Ising model on the 1/5-depleted square lattice: how to share the energy among clusters

The infinite 1/5-depleted square lattice consists of the integer points (x, y) with x + 2y not divisible by 5, with metric R² = x² + y². Each site has a spin σ = ±1, and H = Σ J σᵢσⱼ, counting each pair once, with couplings labelled by symmetry class.

class | R² | example | pairs per site
1 | 1 | (1,0) to (2,0) | 1
1′ | 1 | (0,1) to (1,1) | 1/2
2 | 2 | (1,0) to (0,1), ends share no class-1 neighbours | 1
2′ | 2 | (1,0) to (2,1), ends share 2 class-1 neighbours | 1/2

Bound the ground-state energy per site, E₀, for (J₁, J₁′, J₂, J₂′) = (5, 3, 5, 4), (4, 4, 2, 3) and (20, 15, 8, 8).

With spatial averages C = ⟨σᵢσⱼ⟩, the energy per site is E = J₁C₁ + (1/2)J₁′C₁′ + J₂C₂ + (1/2)J₂′C₂′. If a cluster's energy ε averages to E over its symmetry images, then E₀ ≥ min ε. Equal shares divide each coefficient by the number of such terms in the cluster. Optimized shares, from a linear program, move weight between terms that are congruent under the lattice's symmetries. Consistent marginals also allow differences of congruent products that are not in H, which average to zero too. Every bound is checked exactly on all states. The clusters need not be nested, and a site's letter also stands for its value.

sites | cluster | terms in C₁, C₁′, C₂, C₂′ | states up to symmetry
4 | a (1,0), b (2,0), c (0,1), d (1,1) | 2, 1, 1, 1 | 16
8 | a (1,−1), b (1,0), c (2,0), d (3,0), e (0,1), f (1,1), g (2,1), k (2,2) | 4, 4, 4, 2 | 70
12 | a (0,−2), b (−1,−1), c (0,−1), d (1,−1), e (−2,0), f (−1,0), g (1,0), k (2,0), l (−1,1), m (0,1), o (1,1), p (0,2) | 8, 4, 8, 4 | 1044

The 4-site cluster can be checked by hand. The table below lists its states up to symmetry and a flip of all spins, with their sums of the terms in C₁, C₁′, C₂, C₂′, and their energies.
For (5, 3, 5, 4), equal shares for (C₁, C₁′, C₂, C₂′) are (5/2, 3/2, 5, 2), which gives ε₁ ≥ −17/2. Adding (3/4)ad − (3/4)ab, which averages to 0, gives ε₁′ ≥ −7.
For (4, 4, 2, 3), equal shares are (2, 2, 2, 3/2), which gives ε₂ ≥ −11/2. Adding ad − ab, which averages to 0, gives ε₂′ ≥ −7/2.
For (20, 15, 8, 8), equal shares are (10, 15/2, 8, 4), which gives ε₃ ≥ −39/2. Adding (3/2)ad − (3/2)ab, which averages to 0, gives ε₃′ ≥ −33/2.

abcd | sums of its terms | 2ε₁ | 2ε₁′ | 2ε₂ | 2ε₂′ | 2ε₃ | 2ε₃′
++++ | 2, 1, 1, 1 | 27 | 27 | 19 | 19 | 79 | 79
+++− | 0, −1, 1, −1 | 3 | 0 | −3 | −7 | −7 | −13
++−+ | 2, −1, −1, 1 | 1 | 1 | 3 | 3 | 17 | 17
++−− | 0, 1, −1, −1 | −11 | −14 | −3 | −7 | −9 | −15
+−++ | 0, 1, 1, −1 | 9 | 12 | 5 | 9 | 23 | 29
+−+− | −2, −1, 1, 1 | 1 | 1 | −5 | −5 | −31 | −31
+−−+ | 0, −1, −1, −1 | −17 | −14 | −11 | −7 | −39 | −33
+−−− | −2, 1, −1, 1 | −13 | −13 | −5 | −5 | −33 | −33

For (5, 3, 5, 4), take σ = −1 only where y ≡ 0 mod 2 (8-site cell). Its moments (C₁, C₁′, C₂, C₂′) are (0, 0, −1, −1), so E₀ ≤ −7. The table gives a lowest state of each cluster under equal shares, and its lower bounds. Gaps, in brackets, are relative to the ordering energy (a uniformly random configuration’s energy minus this one’s), 7. Consistent marginals gain nothing over optimized shares on these clusters. An entry “same” repeats the bound to its left.

sites | lowest state | equal | optimized
4 | +−−+ | −17/2 (21%) | −7
8 | ++−+−+−− | −7 | same
12 | +−+−+−−+−+−+ | −7 | same

So E₀ = −7. On 4 sites equal shares pick +−−+, which, averaged over the cluster's symmetries, gives ⟨ab⟩ = −1 but ⟨ad⟩ = 1, although these are congruent.

For (4, 4, 2, 3), take σ = −1 only where 2x − y ≡ 1, 3 mod 5 (4-site cell). Its moments are (0, −1, 0, −1), so E₀ ≤ −7/2. Gaps, in brackets, are relative to the ordering energy, 7/2. Consistent marginals gain nothing over optimized shares on these clusters.

sites | lowest state | equal | optimized
4 | +−−+ | −11/2 (57%) | −7/2
8 | ++−+−+−+ | −7/2 | same
12 | ++−−−+++−+−+ | −7/2 | same

So E₀ = −7/2.

For (20, 15, 8, 8), take σ = −1 only where 2x − y ≡ 1, 4 mod 5 (4-site cell). Its moments are (−1, 1, −1, 1), so E₀ ≤ −33/2. Gaps, in brackets, are relative to the ordering energy, 33/2. Consistent marginals gain nothing over optimized shares on these clusters.

sites | lowest state | equal | optimized
4 | +−−+ | −39/2 (18%) | −33/2
8 | ++−−−−++ | −33/2 | same
12 | +−−+−++−+−−+ | −33/2 | same

So E₀ = −33/2.

The linear programs for the two largest clusters took 0.04 s on 8 sites and 0.3 s on 12 sites.